10 to 137 nucleons held together by a nuclear force without exchange

N identical fermions move in the three-dimensional continuum at zero total momentum, with H = Σpᵢ²/2m + Σv(rᵢⱼ) over all pairs and v(r) = −57 exp(−0.7r)/r. Units are MeV and fm, with ħ²/m = 41.47. They have four spin–isospin states. Bound the bottom E of the spectrum when these hold 3 + 3 + 2 + 2, 4 + 4 + 3 + 3, 9 + 9 + 9 + 9 or 35 + 34 + 34 + 34 particles.

Bounds are rounded outwards (lower ones down, upper ones up), with each boson energy in the summary rounded up. Gaps come from the printed numbers.

Pairs. At zero total momentum H is the sum over pairs of ap² + v with a = 82.94/N (Hall–Post), so an even pair is above that operator's lowest even level, and an odd pair above its lowest odd one (0 if there is none). Even pairs outnumber odd ones by at most Σ(column − row) over the Young diagram whose columns are the spin populations.
Stars. H is also half the sum, over each choice of a central particle, of the others moving independently around it in ap² + v with a = 41.47/(N − 1) (Lévy-Leblond). They must fill its levels by Pauli's rule. Let Fₙ be the sum of the lowest n states; labels such as 1p count the levels within a partial wave. A spin state with n particles then contributes [(N − n)Fₙ + nFₙ₋₁]/2.
Upper bounds come from determinants of oscillator orbitals, the lowest being exp(−r²/2s), filled in the order x, y, z, xx, xy, xz, yy, …. With Q quanta, their internal kinetic energy is 41.47(Q + (3/2)(N − 1))/2s, and their potential energy is a sum of Talmi integrals Iₖ, the means of v in the densities r²ᵏ exp(−r²/2s). As v is concave in r², any tangent α + λr² lies above it, and that solvable problem bounds E from the same side (envelope theory).

N = 3 + 3 + 2 + 2. At a = 8.294 the even and odd levels are at least −63.48 and −0.63. The diagram gives 5, so at least 20 of the 45 pairs are odd, and E ≥ 25 × (−63.48) + 20 × (−0.63) ≥ −1600. At a ≈ 4.608 the lowest states are at or above −139.55 (1s), −15.21 (2s) and −13.76 (1p ×3), so E ≥ 7 F₃ + 11 F₂ + 2 F₁ = 7 × (−168.52) + 11 × (−154.76) + 2 × (−139.55) ≥ −3162. The determinant has Q = 6 and ⟨H⟩ = 404.3325/s + (87/4)I₀ + (33/2)I₁ + (27/4)I₂. At s = 0.321, I₀, I₁, … ≈ −50.4163, −26.3024, −17.4842, so ⟨H⟩ ≈ 1259.60 − 1648.56 and E ≤ −388.

N = 4 + 4 + 3 + 3. At a ≈ 5.924 the even and odd levels are at least −101.3 and −6.4. The diagram gives 1, so at least 45 of the 91 pairs are odd, and E ≥ 46 × (−101.3) + 45 × (−6.4) ≥ −4948. At a = 3.19 the lowest states are at or above −217.0 (1s), −31.9 (2s) and −30.7 (1p ×3), so E ≥ 10 F₄ + 15 F₃ + 3 F₂ = 10 × (−310.3) + 15 × (−279.6) + 3 × (−248.9) ≥ −8044. The determinant has Q = 10 and ⟨H⟩ = 611.6825/s + (147/4)I₀ + (77/2)I₁ + (63/4)I₂. At s = 0.174, I₀, I₁, … ≈ −76.955, −42.800, −29.867, so ⟨H⟩ ≈ 3515.4 − 4946.3 and E ≤ −1430.

N = 9 + 9 + 9 + 9. At a ≈ 2.304 the even and odd levels are at least −314.3 and −53.4. The diagram gives −90, so at least 360 of the 630 pairs are odd, and E ≥ 270 × (−314.3) + 360 × (−53.4) ≥ −104085. At a ≈ 1.185 the lowest states are at or above −646.5 (1s), −134.8 (2s), −134.3 (1p ×3), −43.2 (3s) and −42.8 (2p ×3), so E ≥ 54 F₉ + 18 F₈ = 54 × (−1355.8) + 18 × (−1313.0) ≥ −96848. The determinant has Q = 52 and ⟨H⟩ = (866723/400)/s + (309/2)I₀ + 251I₁ + (103/2)I₂ + 110I₃ + 63I₄. At s = 0.0549, I₀, I₁, … ≈ −158.930, −95.6544, −70.8589, −56.9623, −47.8682, so ⟨H⟩ ≈ 39468.3 − 61494.7 and E ≤ −22026. The tangent at r = 0.811 has α ≈ −71.0662 and λ ≈ 47.4784, so E ≤ 630α + 104.5√(2985.84λ) ≤ −5425.

N = 35 + 34 + 34 + 34. At a ≈ 0.6054 the even and odd levels are at least −1303 and −297. The diagram gives −2074, so at least 5695 of the 9316 pairs are odd, and E ≥ 3621 × (−1303) + 5695 × (−297) ≥ −6409578. At a ≈ 0.3049 the lowest states are at or above −2625 (1s), −627 (2s, 1p ×3), −259 (3s), −258 (2p ×3, 1d ×5), −130 (4s, 3p ×3, 2d ×5, 1f ×7) and −72 (5s, 4p ×3, 3d ×5), so E ≥ 51 F₃₅ + 172 F₃₄ + 51 F₃₃ = 51 × (−9896) + 172 × (−9824) + 51 × (−9752) ≥ −2691776. The determinant has Q = 408 and ⟨H⟩ = 12689.82/s + ⟨V⟩. At s = 0.0123, ⟨H⟩ ≈ 1031693 − 1767329 and E ≤ −735636. The tangent at r = 0.448 has α ≈ −154.0537 and λ ≈ 304.2841, so E ≤ 9316α + 612√(11362.78λ) ≤ −297187.

Summary. The first bound puts every pair in the even level. The gap is between the best lower bound and the upper one, relative to the size of the lower bound.
N | no Pauli rule | parity | stars | upper bound | gap
3 + 3 + 2 + 2 | −2857 | −1600 | −3162 | −388 | 76% (parity)
4 + 4 + 3 + 3 | −9219 | −4948 | −8044 | −1430 | 71% (parity)
9 + 9 + 9 + 9 | −198009 | −104085 | −96848 | −22026 | 77% (stars)
35 + 34 + 34 + 34 | −12138748 | −6409578 | −2691776 | −735636 | 73% (stars)
Subtracting the energy of a Gaussian state of as many bosons proves that antisymmetry costs at least −1600 + 2193 = 593 for N = 10, −4948 + 7326 = 2378 for N = 14, −96848 + 164429 = 67581 for N = 36 and −2691776 + 10241893 = 7550117 for N = 137.